A quantum dot of 15 unit cubes in three layers

Layer 1:
· · · ·
A B · ·
C D · ·
· · · ·

Layer 2:
· E · ·
F G · ·
H I J K
· L · ·

Layer 3:
· · · ·
· · · ·
· M N O
· · · ·

Layers are stacked along z, with x to the right and y up the page. Bound the lowest eigenvalue λ of the continuum −∇² in the union of A to O, with ψ = 0 on its surface. Which shared faces matter most to the lower bound?

Bounds are rounded outwards (lower ones down, upper ones up). Gaps and losses come from the printed bounds.

Enlarging the dot lowers λ, so the enclosing 4×4×3 box gives λ ≥ π²(1/16 + 1/16 + 1/9) ≥ 2.330. The ball of the same volume 15, with a radius just under 1.5300, lies lower too (Faber–Krahn), so λ ≥ π²/1.5300² ≥ 4.216. Along a wall-to-wall chord of length ℓ, the kinetic energy is at least π²/ℓ² per unit probability. Summed over the axis-parallel chords through a point, 1/ℓ² is 1/16 + 1/16 + 1/9 = 17/72 in I; 1/16 + 1/4 + 1/4 = 9/16 in G and H; 1/9 + 1/4 + 1/4 = 11/18 in D; 1/4 + 1/4 + 1/4 = 3/4 in A, B, C and F; 1/9 + 1/9 + 1 = 11/9 in M; 1/16 + 1/4 + 1 = 21/16 in J and K; and no less in E, L, N and O. So λ ≥ 17π²/72 ≥ 2.330.

A plane section, which costs at least its own lowest level (certified separately), can replace two of the chords. Each cube then pays for its section and for the chord normal to it.

normal | sections and their lower bounds | a cheapest cube | λ ≥
x | BDEGILM 4.14; ACFH 4.93; JN, KO 12.33 | I: 4.14 + π²/16 | 4.75
y | CDHIJKMNO 3.16; ABFG 4.93; E, L 19.73 | I: 3.16 + π²/16 | 3.77
z | EFGHIJKL 4.14; ABCD 4.93; MNO 10.96 | I: 4.14 + π²/9 | 5.23

The inscribed 2×2×2 box ABCDFGHI gives λ ≤ 3π²/4 ≤ 7.403. A better trial state mixes the normalized ground states of four boxes, each extended by zero: u₁ on ABCDFGHI (2×2×2, level 7.403), u₂ on IJKMNO (3×1×2, level 13.44), u₃ on EGIL (1×4×1, level 20.36) and u₄ on DIM (1×1×3, level 20.84). Where they overlap, (∫uᵢuⱼ, ∫∇uᵢ·∇uⱼ) is (0.0356, −0.124) for u₁u₂; (0.305, 1.70) for u₁u₃; (0.291, 1.77) for u₁u₄; (0.124, 0.521) for u₂u₃; (0.290, 3.51) for u₂u₄; (0.415, 4.81) for u₃u₄. These are rounded to the safe side, and ψ = 50u₁ + 3u₂ + 2u₃ + u₄ has ∫ψ² ≥ 2619.668 and ∫|∇ψ|² ≤ 19257.092, so λ ≤ 7.351.

Hersch's method gives each shared face its own number p, and adds p∫ψ² over that face to the energy on one side and −p∫ψ² on the other, which changes nothing in total. Each cube then separates into intervals with these Robin coefficients at their ends (∞ at walls), and λ is at least the lowest cube's level. The table gives each interval's two coefficients and its ground state, with rounded constants and coordinates measured within the cube, and adds up the exact levels, each rounded down.

cube | x ends: ground state | y | z | level ≥
A | (∞, −0.1): sin(1.50x) | (0, ∞): cos(πy/2) | (∞, −0.2): sin(1.43z) | 2.26 + 2.46 + 2.05 = 6.77
B | (0.1, ∞): sin(1.63(1−x)) | (−0.1, ∞): sin(1.50(1−y)) | (∞, −0.3): sin(1.35z) | 2.66 + 2.26 + 1.82 = 6.74
C | (∞, −0.2): sin(1.43x) | (∞, 0): sin(πy/2) | (∞, −0.1): sin(1.50z) | 2.05 + 2.46 + 2.26 = 6.77
D | (0.2, ∞): sin(1.69(1−x)) | (∞, 0.1): sin(1.63y) | (∞, −0.6): sin(1.05z) | 2.85 + 2.66 + 1.10 = 6.61
E | (∞, ∞): sin(πx) | (−3.6, ∞): sinh(3.59(1−y)) | (∞, ∞): sin(πz) | 9.86 − 12.93 + 9.86 = 6.79
F | (∞, −0.4): sin(1.26x) | (−0.1, ∞): sin(1.50(1−y)) | (0.2, ∞): sin(1.69(1−z)) | 1.59 + 2.26 + 2.85 = 6.70
G | (0.4, ∞): sin(1.79(1−x)) | (−0.6, 3.6): sin(0.643(1−y) + 0.18) | (0.3, ∞): sin(1.74(1−z)) | 3.20 + 0.41 + 3.03 = 6.64
H | (∞, −0.5): sin(1.17x) | (∞, 0.1): sin(1.63y) | (0.1, ∞): sin(1.63(1−z)) | 1.35 + 2.66 + 2.66 = 6.67
I | (0.5, 2.8): sin(1.43(1−x) + 0.47) | (3.6, 0.6): sin(1.54y + 0.40) | (0.6, 2.8): sin(1.47(1−z) + 0.48) | 2.05 + 2.36 + 2.17 = 6.58
J | (−2.8, 2.3): cosh(2.80(1−x) + 1.2) | (∞, ∞): sin(πy) | (∞, 1.4): sin(2.15z) | −7.86 + 9.86 + 4.61 = 6.61
K | (−2.3, ∞): sinh(2.25(1−x)) | (∞, ∞): sin(πy) | (∞, −0.3): sin(1.35z) | −5.06 + 9.86 + 1.82 = 6.62
L | (∞, ∞): sin(πx) | (∞, −3.6): sinh(3.59y) | (∞, ∞): sin(πz) | 9.86 − 12.93 + 9.86 = 6.79
M | (∞, 1.4): sin(2.15x) | (∞, ∞): sin(πy) | (−2.8, ∞): sinh(2.78(1−z)) | 4.61 + 9.86 − 7.72 = 6.75
N | (−1.4, 2.5): sinh(1.34(1−x) + 0.60) | (∞, ∞): sin(πy) | (−1.4, ∞): sinh(1.14(1−z)) | −1.81 + 9.86 − 1.31 = 6.74
O | (−2.5, ∞): sinh(2.46(1−x)) | (∞, ∞): sin(πy) | (0.3, ∞): sin(1.74(1−z)) | −6.08 + 9.86 + 3.03 = 6.81

Hence λ ≥ 6.58, set by I, which beats the planes' 5.23. Subdividing tightens this. Each row below uses the optimal p on its grid for the lower bound, and Rayleigh–Ritz with piecewise triquadratic functions for the upper one. Graded parts grow as 1:3:5 from both ends.

parts per side | numbers p | functions | lower | upper | gap/upper | time
1 | 21 | 45 | 6.68 | 7.18 | 7.0% | 8 ms
2 equal | 264 | 619 | 6.82 | 7.10 | 3.9% | 40 ms
4 equal | 2496 | 6231 | 6.94 | 7.07 | 1.8% | 0.6 s
4 graded | 2496 | 6231 | 6.975 | 7.058 | 1.2% | 0.6 s
6 graded | 8856 | 22595 | 7.011 | 7.053 | 0.60% | 5.6 s

The undivided cubes give 6.683 with optimal p. Here one face at a time is held at p = 0, a plain Neumann cut, and the others are re-optimized.

face | size of its best p | λ ≥ | loss
I–L | 3.62 | 6.102 | 0.581
I–M | 2.82 | 6.196 | 0.487
I–J | 2.79 | 6.201 | 0.482
E–G | 3.62 | 6.504 | 0.179
G–I | 0.60 | 6.561 | 0.122
D–I | 0.59 | 6.577 | 0.106
H–I | 0.58 | 6.578 | 0.105
F–G or B–G | 0.36 | 6.654 | 0.029
J–N | 1.38 | 6.663 | 0.020
M–N | 1.45 | 6.663 | 0.020
C–D or C–H | 0.20 | 6.676 | 0.007
A–B or A–F | 0.15 | 6.680 | 0.003
B–D or F–H | 0.11 | 6.681 | 0.002
N–O | 2.52 | 6.681 | 0.002

No other face costs more than the last row.